Moment hierarchy for the spin-1/2 Heisenberg model on the triangle-decorated triangular lattice, J = (−0.5, 1)

Spins 1/2 sit on the infinite triangular lattice with an extra site joined to both ends of every bond. Its 2D cell has four sites (A, B1 to B3), and A(1,0) is A shifted by (1,0) cells. Each cell's nine bonds form two symmetry classes:
class 1, J₁ = −0.5: A–A(1,0), A–A(0,1), A–A(1,−1) (original bonds, making a connected net)
class 2, J₂ = 1: A–B1, A–B1(1,−1), A–B2, A–B2(0,1), A–B3, A–B3(−1,0) (making a connected net)
H = Σ J Sᵢ·Sⱼ counts each bond once, with ħ = 1. Bound the ground-state energy per site, e.

Bounds and proved ranges are rounded outwards (lower ends down, upper ends up). Gaps and percentages come from the printed numbers.

Let c₁, c₂ be the means of ⟨S·S⟩ over each class. Then e = −0.375 c₁ + 1.5 c₂. Adding angular momenta shows −c₁ ≥ −1/4 on a bond and 6c₂ ≥ −2 on a six-arm star (A, B1, B2, B3, B2(0,1), B3(−1,0), B1(1,−1)). Multiplying by 0.375 and 0.25 and summing gives e ≥ −0.5938.

Any state bounds e from above. These repeat a unit along the given cell vectors, perhaps with commuting or disjoint gates on top, so that interval arithmetic can evaluate them on the infinite lattice.
optimized unit | repeated by | e ≤
four unentangled spins | (1,0) (0,1) | −0.4687
four spins with 9 commuting gates exp(−iθSᶻSᶻ), one a bond, in local axes | (1,0) (0,1) | −0.5497
one 16-site cluster | (2,0) (0,2) | −0.5284
one 16-site cluster joined by four 4-site gates | (2,−2) (1,1) | −0.5530

The matrix ⟨P†Q⟩ over any list of operators is positive semidefinite in every state. A ground state averaged over symmetries keeps its energy, so entries can be equated under translations and 12 point operations, and many vanish or coincide by spin symmetries and time reversal. Optimizing over the remaining entries, or moments, is a semidefinite program, whose dual certificate is verified in interval arithmetic. Lists are centred on A and B1, with 1 included, and reach is the sum of an operator's sites' distances from the centre, in bonds. For example, with A, A(1,0), B1 as sites 0 to 2, the matrix's real part, summed over components, includes
P \ Q | S₀ | S₁ | S₂ | iS₀×S₁ | iS₀×S₂
S₀ | 3/4 | c₁ | c₂ | −c₁ | −c₂
S₁ | c₁ | 3/4 | ⟨S₁·S₂⟩ | c₁ | 0
S₂ | c₂ | ⟨S₁·S₂⟩ | 3/4 | 0 | c₂
iS₀×S₁ | −c₁ | c₁ | 0 | 3/8 − (1/2)c₁ | (1/2)⟨S₁·S₂⟩
iS₀×S₂ | −c₂ | 0 | c₂ | (1/2)⟨S₁·S₂⟩ | 3/8 − (1/2)c₂

rung | operators added (how many at each centre) | moments | e ≥ | relative gap to −0.5530 | uncertified c₁, c₂ | seconds
1 | Sᵢ to reach 1 (13+3) | 10 | −1.4063 | 154% | 0.75, −0.75 | <0.1
2 | Sᵢ to reach 2 (49+21) | 41 | −1.4063 | 154% | 0.75, −0.75 | <0.1
3 | Sᵢ·Sⱼ on bonds to reach 3 (72+23) | 129 | −0.8088 | 46% | 0.25, −0.48 | <0.1
4 | Sᵢ×Sⱼ on bonds to reach 3 (72+23) | 303 | −0.6072 | 9.8% | 0.21, −0.35 | 0.3
5 | rank-2 SᵢSⱼ on bonds to reach 3 (72+23) | 303 | −0.6072 | 9.8% | 0.21, −0.35 | 0.3
6 | products of spins two steps apart to reach 2 (270+54) | 1365 | −0.5609 | 1.4% | 0.20, −0.32 | 3
7 | Sᵢ to reach 3 (109+65); Sᵢ·Sⱼ on bonds to reach 7 (354+233); Sᵢ×Sⱼ on bonds to reach 4 (102+41); rank-2 SᵢSⱼ on bonds to reach 4 (102+41); three-spin products to reach 2 (264+4) | 4147 | −0.5579 | 0.89% | 0.20, −0.32 | 48
Rank 2 is the symmetric traceless part of the tensor product, and pairs two steps apart get all three products. Three-spin products live on connected triples, as Sᵢ(Sⱼ·Sₖ) and Sᵢ·(Sⱼ×Sₖ). The levels of a six-arm star require 6c₂ ≥ −2, but rungs 1, 2, 3, 4 and 5 have −4.50, −4.50, −2.88, −2.10 and −2.10. Rung 6 has −1.92.

Starting from rung 6's −0.5609, each group of operators is either dropped or extended by one shell, and the extensions' gains were used to choose rung 7:
operators | e ≥ if dropped | next reach (how many) | moments | e ≥ if extended
Sᵢ | −0.5618 | 3 (109+65) | 1416 | −0.5594
Sᵢ·Sⱼ on bonds | −0.5614 | 4 (102+41) | 1549 | −0.5609
Sᵢ×Sⱼ on bonds | −0.5618 | 4 (102+41) | 1729 | −0.5605
rank-2 SᵢSⱼ on bonds | −0.5609 | 4 (102+41) | 1913 | −0.5609
products of spins two steps apart | −0.6072 | not run | – | –
three-spin products | absent | 2 (264+4) | 1365 | −0.5589
Dropping products of spins two steps apart costs most, 0.0463 or 586% of that rung's gap. Of the extensions that were run, that of three-spin products gains most, 0.002 or 25% of that rung's gap. Adding Sᵢ·Sⱼ on bonds gained 0.5975 at first, but only 0.0005 of that is lost by dropping them now.

Rung 7 raises the −0.5938 worked out above to −0.5579, with a separate certificate that isn't printed. So −0.5579 ≤ e ≤ −0.5530, which is 0.0843 to 0.0892 below the unentangled state's −0.4687. Quantum Monte Carlo on 896 sites at temperature 1/40 gives an uncertified −0.5555 ± 0.0001, 49% of the way from the lower bound to the upper. Minimizing and maximizing a mean under rung 6 and e ≤ −0.5530 bounds it too.
symmetry-averaged mean | rung 7, uncertified | best trial state | proved range
c₁ | 0.202 | 0.195 | 0.166 to 0.231
c₂ | −0.321 | −0.320 | −0.328 to −0.311
S·S on A–B1(1,0) (2 steps) | −0.218 | not run | −0.257 to −0.173
S·S on A–B1(−1,0) (2 steps) | −0.212 | not run | −0.247 to −0.170
S·S on A–B1(2,0) (3 steps) | −0.213 | not run | −0.274 to −0.102
S·S on A–B2(−1,−1) (3 steps) | −0.208 | not run | −0.280 to −0.089
S·S on A–B1(2,1) (4 steps) | −0.211 | not run | not run

At other values of J₁, rung 6 and a state with commuting gates, its repeating unit and angles chosen afresh for each row, give these bounds, beside the rung's uncertified means:
J₁ | e ≥ | e ≤ | relative gap | c₁ | c₂ | S·S on A–B1(1,0)
−1.1 | −0.6576 | −0.6436 | 2.2% | 0.22 | −0.32 | −0.24
−0.9 | −0.6244 | −0.6114 | 2.1% | 0.22 | −0.32 | −0.23
−0.7 | −0.5921 | −0.5800 | 2.1% | 0.21 | −0.32 | −0.23
−0.3 | −0.5312 | −0.5206 | 2.0% | 0.19 | −0.33 | −0.21
−0.1 | −0.5036 | −0.4931 | 2.1% | 0.18 | −0.33 | −0.19
0.3 | −0.4577 | −0.4438 | 3.1% | 0.12 | −0.32 | −0.15